Cutting planes from counting electrons and coupling spins: 7 electrons in 6 orbitals of CoO at 3.05 Å

CoO, with its nuclei 3.05 Å apart along z. We keep 7 electrons in 6 localized ROHF/def2-SVP orbitals of the doublet, and freeze the other 28. Filled in the mean field: 1 = dxy(Co), 2 = px(O), 3 = s(Co). Half filled: 4 = dyz(Co). Empty: 5 = pz(O), 6 = d(Co).

H = Σ h_pq E_pq + ½ Σ (pq|rs)(E_pq E_rs − δ_qr E_ps), where E_pq = a_p†a_q + b_p†b_q, and a and b annihilate up and down electrons. Our bounds are for this finite model, defined by these rounded integrals, with h_pq = h_qp, (pq|rs) = (qp|rs) = (rs|pq) and all others zero. All energies are in millihartree.
h11 = −3597, h22 = −2242, h33 = −2048, h44 = −3520, h55 = −2250, h66 = −3511, h35 = 82, h36 = 10, h56 = 5
(11|11) = 975, (11|22) = 170, (11|33) = 367, (11|44) = 901, (11|55) = 187, (11|66) = 899, (22|22) = 799, (22|33) = 197, (22|44) = 172, (22|55) = 693, (22|66) = 171, (33|33) = 283, (33|44) = 368, (33|55) = 210, (33|66) = 366, (44|44) = 979, (44|55) = 190, (44|66) = 868, (55|55) = 742, (55|66) = 188, (66|66) = 925
(13|13) = 7, (14|14) = 38, (16|16) = 25, (23|23) = 2, (25|25) = 38, (34|34) = 6, (35|35) = 36, (36|36) = 8, (46|46) = 43, (56|56) = 1
(11|35) = 45, (11|36) = −1, (11|56) = −3, (22|35) = −119, (22|36) = −2, (22|56) = −1, (33|35) = 16, (44|35) = 44, (44|36) = −4, (44|56) = −4, (55|35) = −127, (55|36) = −2, (55|56) = −1, (66|35) = 44, (66|56) = −3
(13|15) = 2, (13|16) = 1, (23|25) = −8, (34|45) = 2, (34|46) = −2, (35|36) = 1, (36|56) = 2, (45|46) = −1

How far can a lower bound on the energy E of the lowest doublet be raised by linear inequalities that can be derived by hand, with no new matrix conditions? The variational 2-RDM (two-electron reduced density matrix) lower bound, or bootstrap, is a semidefinite program. Its unknowns are the one- and two-body moments (expectation values), and it minimizes ⟨H⟩ under conditions that the true state meets. The moments that it finds, the minimizer, need not be those of any state. They can be taken real, and averaged over spin rotations and the changes of orbitals' signs that leave H unchanged. For an open shell, averaging over rotations makes the program smaller but the bound weaker. We start with the sum rules ⟨N⟩ = 7, ⟨E_pq N⟩ = 7⟨E_pq⟩ and ⟨S²⟩ = ¾, and with ⟨O†O⟩ ≥ 0 for every O that removes two electrons (the P condition), adds two (Q) or moves one (G). At each step we try several further conditions, and keep the cheapest that gains at least nine tenths as much as the best.

For orbital 1, say, n1 = E11, m1 = 2 − n1, q1 = n1 − 1, S1 is its spin, and z1 and s1 project on zero and single occupation. A configuration lists the number of electrons in each orbital. The upper bound comes from a truncated configuration-interaction (CI) trial state, here CI in the configurations 112111, 111121 and 112102, at −11682.914. Its main configurations, with their weights rounded down, are 112111 99.1%, 111121 0.86%. We build several such states with the help of full CI, which is affordable here, and pick one with a small error. Full CI also guides the search, by showing how much is left to gain. Numbers are computed in floating point unless they are called proved. Proved bounds are rounded outwards. Unproved energies and gains can be off by 1 in their last digit, as we round them so that they add up. Working uses the printed numbers, an expectation value given without working uses the unrounded moments, and a 0 may be a small number rounded.

Step 1. P, Q and G give −11683.781, which leaves a gap of 0.867. We show a few of the moments, rounded, in units of 10⁻⁴. We mostly pick ones that differ a lot from the trial state's, or that a test below depends on.
moment | meaning | trial state | minimizer
q5 | excess electrons in pz(O) | 85 | 99
s6 | d(Co) singly occupied | 9999 | 9997
q2q5 | excess electrons in px(O) times excess electrons in pz(O) | 0 | −9
S1·S2 | spin correlation of dxy(Co) and px(O) | −4160 | −4578
S2·S6 | spin correlation of px(O) and d(Co) | −4180 | −6451
S5·S6 | spin correlation of pz(O) and d(Co) | −4074 | 795
E53 | an electron from s(Co) to pz(O) | 927 | 874
Against the trial state, the minimizer changes the terms of H that move no electrons by −0.90. Among the others, it saves most on moving an electron from s(Co) to pz(O) (−0.02).

To find the numbered tests, we scan thousands of simple inequalities at the minimizer, and pick a few that it breaks, favouring short ones with a large estimated gain.

(1) While px(O) holds one electron, the other orbitals have spin 0 or 1, to make ½ in all. Then S2·S = ½(S² + S2² − (S − S2)²) is ¾ or −¼. So S2·S ≥ −¼ s2.
⟨S2·S⟩ = ⟨¾ s2 + S1·S2 + S2·S3 + S2·S4 + S2·S5 + S2·S6⟩ = ¾(9995) + (−4578) + 5 + (−4222) + 2470 + (−6451) ≈ −5280
⟨¼ s2 + S2·S⟩ = ¼(9995) + (−5280) ≈ −2781, which is impossible. The trial state gives 0.

(2) W = 3 S2·S6 − 5 S1·S6 vanishes unless d(Co) has an unpaired electron. If only orbital 2 has one too, W ≥ −9/4, and if only 1 has, W ≥ −5/4. If both have, W is −½ in the quartet and −3 or 4 in the doublets. So W ≥ −3 s6.
⟨3 s6 + 3 S2·S6 − 5 S1·S6⟩ = 3(9997) + 3(−6451) − 5(2499) = −1857, which is impossible. The trial state gives 4959. Mixing in 1857/6816 ≈ 27% of the trial state would repair it, so alone it can close at most that much of the gap.

(3) X = q2 + q5, the electrons in px(O) and pz(O) less 2, takes integer values, so X² ≥ X.
⟨X⟩ = ⟨q2 + q5⟩ = 5 + 99 = 104
⟨X²⟩ = ⟨2 − s2 − s5 + 2 q2q5⟩ = 20000 − 9995 − 9900 + 2(−9) = 87
⟨½X(X − 1)⟩ = ½(87) − ½(104) = −8.5, which is impossible. The trial state gives 1.2.

A condition's cost is its number of Lagrange multipliers: one for an equation or inequality, and r(r + 1)/2 for each spin block with r rows, which makes 2034 for P, Q and G. Its gain is the rise in the bound when we add it and solve again.
condition | cost | gain
(1) alone | 1 | 0.087
(2) alone | 1 | 0.029
(3) alone | 1 | 0.022
(1) for every choice of orbitals | 6 | 0.096
(3) for every choice of orbitals | 15 | 0.027
(2) for every choice of orbitals | 120 | 0.029
We keep (1) alone, and the gap falls to 0.780.

Step 2.
moment | meaning | trial state | minimizer
q2m3 | excess electrons in px(O) times holes in s(Co) | 0 | −15
S1·S5 | spin correlation of dxy(Co) and pz(O) | −4162 | −5739
S4·S5 | spin correlation of dyz(Co) and pz(O) | −4153 | −5740
S5·S6 | spin correlation of pz(O) and d(Co) | −4074 | −848
E53 | an electron from s(Co) to pz(O) | 927 | 892

(4) An odd number of electrons in dxy(Co), dyz(Co) and pz(O) leaves a net spin. With Y = q1 + q4 − q5 and T = S1 + S4 + S5, Y + 2Tz is odd, so its square is at least 1, and averaging over rotations gives 3Y² + 4T² ≥ 3.
⟨Y²⟩ = ⟨3 − s1 − s4 − s5 + 2 q1q4 − 2 q1q5 − 2 q4q5⟩ = 30000 − 9998 − 9999 − 9887 + 2(0) − 2(4) − 2(5) = 98
⟨T²⟩ = ⟨¾ s1 + ¾ s4 + ¾ s5 + 2 S1·S4 + 2 S1·S5 + 2 S4·S5⟩ = ¾(9998) + ¾(9999) + ¾(9887) + 2(2499) + 2(−5739) + 2(−5740) = 4453
⟨3Y² + 4T² − 3⟩ = 3(98) + 4(4453) − 30000 = −11894, which is impossible. The trial state gives 13475. So alone it can close at most 11894/25369 ≈ 47% of the gap.

(5) W = 3 S1·S5 + 2 S4·S5 vanishes unless pz(O) has an unpaired electron. If only orbital 1 has one too, W ≥ −9/4, and if only 4 has, W ≥ −3/2. If both have, W is 5/4 in the quartet and −5/4 ± ½√7 in the doublets. So, rounding down, W ≥ −(21/8) s5.
⟨(21/8) s5 + 3 S1·S5 + 2 S4·S5⟩ = (21/8)(9887) + 3(−5739) + 2(−5740) ≈ −2744, which is impossible. The trial state gives 5225. So alone it can close at most 2744/7969 ≈ 34% of the gap.

(6) An orbital that is empty or doubly occupied acts as a spin ½ (Anderson's pseudospin), which adding a pair flips. W = ¼[(n2 − 1)(n3 − 1) + (E23² + E32²)] is a product of the pseudospins of px(O) and s(Co). It is ¼ or −¾ if neither is singly occupied, and otherwise 0. So W ≤ ¼(1 − s2).
⟨¼(1 − s2) − W⟩ = ⟨¼ − ¼ q2 − ¼ s2 + ¼ q2m3 − ½ E23²⟩ = 2500 − ¼(7) − ¼(9993) + ¼(−15) − ½(0) = −3.75, which is impossible. The trial state gives 0.

A triangle inequality says that the probabilities of an occupation pattern on three spin orbitals and of its opposite have a nonnegative sum.
condition | cost | gain
(4) alone | 1 | 0.203
(5) alone | 1 | 0.072
(6) alone | 1 | 0.013
(2) alone | 1 | 0.004
(4), (5) and (6) | 3 | 0.225
(6) for every choice of orbitals | 30 | 0.014
(4) for every choice of orbitals | 60 | 0.205
(5) for every choice of orbitals | 120 | 0.141
(2) for every choice of orbitals | 120 | 0.005
all triangle inequalities | 440 | 0.232
We keep (4), (5) and (6), and the gap falls to 0.555.

Step 3.
moment | meaning | trial state | minimizer
q2q5 | excess electrons in px(O) times excess electrons in pz(O) | 0 | −18
S2·S4 | spin correlation of px(O) and dyz(Co) | −4160 | −1800
S2·S6 | spin correlation of px(O) and d(Co) | −4180 | −6881
S4·S5 | spin correlation of dyz(Co) and pz(O) | −4153 | −5519
E53 | an electron from s(Co) to pz(O) | 927 | 886

(7) X = 2 q2 + q5 takes integer values, so X² ≥ X.
⟨X⟩ = ⟨2 q2 + q5⟩ = 2(20) + 117 = 157
⟨X²⟩ = ⟨5 − 4 s2 − s5 + 4 q2q5⟩ = 50000 − 4(9980) − 9879 + 4(−18) = 129
⟨½X(X − 1)⟩ = ½(129) − ½(157) = −14, which is impossible. The trial state gives 1.2.

(8) An odd number of electrons in dxy(Co), s(Co), dyz(Co) and pz(O) leaves a net spin. With Y = q1 − m3 + q4 + q5 and T = S1 + S3 + S4 + S5, Y + 2Tz is odd, so 3Y² + 4T² ≥ 3.
⟨Y²⟩ = ⟨3 + m3 − s1 + 2 z3 − s4 − s5 − 2 q1m3 + 2 q1q4 + 2 q1q5 − 2 m3q4 − 2 m3q5 + 2 q4q5⟩ = 30000 + 150 − 9996 + 2(1) − 9998 − 9879 − 2(11) + 2(0) + 2(4) − 2(7) − 2(117) + 2(3) = 23
⟨T²⟩ = ⟨¾ s1 + ¾ s3 + ¾ s4 + ¾ s5 + 2 S1·S3 + 2 S1·S4 + 2 S1·S5 + 2 S3·S4 + 2 S3·S5 + 2 S4·S5⟩ = ¾(9996) + ¾(148) + ¾(9998) + ¾(9879) + 2(−53) + 2(2499) + 2(−4475) + 2(−76) + 2(−6) + 2(−5519) ≈ 7256
⟨3Y² + 4T² − 3⟩ = 3(23) + 4(7256) − 30000 = −907, which is impossible. The trial state gives 12893. So alone it can close at most 907/13800 ≈ 7% of the gap.

(9) The spin of pz(O) can't pair fully with dxy(Co) and dyz(Co) at once. They have spin j ≤ 1, and its product with a spin ½ is at least −(j + 1)/2. So S5·(S1 + S4) ≥ −s5.
⟨s5 + S1·S5 + S4·S5⟩ = 9879 + (−4475) + (−5519) = −115, which is impossible. The trial state gives 1596. So alone it can close at most 115/1711 ≈ 7% of the gap.

condition | cost | gain
(7) alone | 1 | 0.023
(8) alone | 1 | 0.018
(9) alone | 1 | 0.019
(7) for every choice of orbitals | 30 | 0.024
(9) for every choice of orbitals | 60 | 0.021
(2) for every choice of orbitals | 120 | 0.005
all triangle inequalities | 440 | 0.007
The last addition has cut the gain of all triangle inequalities from 0.232 to 0.007. We keep (7) alone, and the gap falls to 0.532.

Step 4.
moment | meaning | trial state | minimizer
S1·S5 | spin correlation of dxy(Co) and pz(O) | −4162 | −4407
S2·S4 | spin correlation of px(O) and dyz(Co) | −4160 | −2087
S2·S6 | spin correlation of px(O) and d(Co) | −4180 | −6764
S4·S5 | spin correlation of dyz(Co) and pz(O) | −4153 | −5590
E53 | an electron from s(Co) to pz(O) | 927 | 895
Against the trial state, the minimizer changes the terms of H that move no electrons by +0.25. Among the others, it saves most on moving an electron from s(Co) to pz(O) (−0.61), then an electron from pz(O) to d(Co) (−0.20).

(10) An odd number of electrons in dxy(Co), s(Co), dyz(Co) and pz(O) leaves a net spin. With Y = q1 + m3 − q4 − q5 and T = S1 + S3 + S4 + S5, Y + 2Tz is odd, so 3Y² + 4T² ≥ 3.
⟨Y²⟩ = ⟨3 + m3 − s1 + 2 z3 − s4 − s5 + 2 q1m3 − 2 q1q4 − 2 q1q5 − 2 m3q4 − 2 m3q5 + 2 q4q5⟩ = 30000 + 122 − 9997 + 2(1) − 9999 − 9899 + 2(4) − 2(−1) − 2(1) − 2(2) − 2(103) + 2(1) = 29
⟨T²⟩ = ⟨¾ s1 + ¾ s3 + ¾ s4 + ¾ s5 + 2 S1·S3 + 2 S1·S4 + 2 S1·S5 + 2 S3·S4 + 2 S3·S5 + 2 S4·S5⟩ = ¾(9997) + ¾(121) + ¾(9999) + ¾(9899) + 2(−52) + 2(2499) + 2(−4407) + 2(−65) + 2(−5) + 2(−5590) = 7272
⟨3Y² + 4T² − 3⟩ = 3(29) + 4(7272) − 30000 = −825, which is impossible. The trial state gives 12893. So alone it can close at most 825/13718 ≈ 6% of the gap.

condition | cost | gain
(10) alone | 1 | 0.017
(9) alone | 1 | 0.017
(9) for every choice of orbitals | 60 | 0.017
We keep (10) alone, and the gap falls to 0.515.

Step 5.
moment | meaning | trial state | minimizer
q5 | excess electrons in pz(O) | 85 | 98
q2q5 | excess electrons in px(O) times excess electrons in pz(O) | 0 | −6
S2·S4 | spin correlation of px(O) and dyz(Co) | −4160 | −2033
S2·S6 | spin correlation of px(O) and d(Co) | −4180 | −6549
E53 | an electron from s(Co) to pz(O) | 927 | 886

(11) X = q2 + q4 + q5, the electrons in px(O), dyz(Co) and pz(O) less 3, takes integer values, so X² ≥ X.
⟨X⟩ = ⟨q2 + q4 + q5⟩ = 10 + 1 + 98 = 109
⟨X²⟩ = ⟨3 − s2 − s4 − s5 + 2 q2q4 + 2 q2q5 + 2 q4q5⟩ = 30000 − 9990 − 9999 − 9899 + 2(−1) + 2(−6) + 2(1) = 100
⟨½X(X − 1)⟩ = ½(100) − ½(109) = −4.5, which is impossible. The trial state gives 1.2. So alone it can close at most 4.5/5.7 ≈ 79% of the gap.

condition | cost | gain
(11) alone | 1 | 0.004
(9) alone | 1 | 0.000
(11) for every choice of orbitals | 20 | 0.017
(9) for every choice of orbitals | 60 | 0.001
We keep (11) for every choice of orbitals, and the gap falls to 0.498.

Erdahl's T1 condition is ⟨O†O + OO†⟩ ≥ 0 for any sum O of products of three annihilators. The three-body terms cancel. T2 is like T1, but for products of a creator followed by two annihilators. T2′ extends T2 by letting each of its two squares add its own single annihilators, on any of the same orbitals, to O.
These five additions cost 26, and close 43% of the gap. Leaving out each addition in turn would lose 0.339, 0.000, 0.000, 0.017 and 0.017. So (4), (5) and (6), for one, could now be dropped. For comparison, P, Q and G would leave 0.183 with all of T1 at a cost of 2695, or 0.037 with all of T2′ at a cost of 30201. On top of all of T2′, our inequalities would add next to nothing.

For the member of the multiplet with Sz = S, which S₊ annihilates, instead of the average over rotations, P, Q and G alone would cost 5772 and leave an energy gap of 0.353.

For the conditions that we kept, the Lagrange multipliers write H as a constant plus terms with nonnegative expectation values (a sum-of-squares certificate, too long to print). Rounding them and the trial state, checking in exact arithmetic and rounding the result outwards proves −11683.412 ≤ E ≤ −11682.913.
Evaluating the certificate in the trial state shows where the remaining gap is, rounded so as to add up: 0.008 in P, 0.032 in Q, 0.171 in G, 0.280 in (10) and 0.007 in (11) for every choice of orbitals. The other conditions have under 0.001 each. Full CI gives −11682.951, so 0.037 of the gap is the trial state's own error.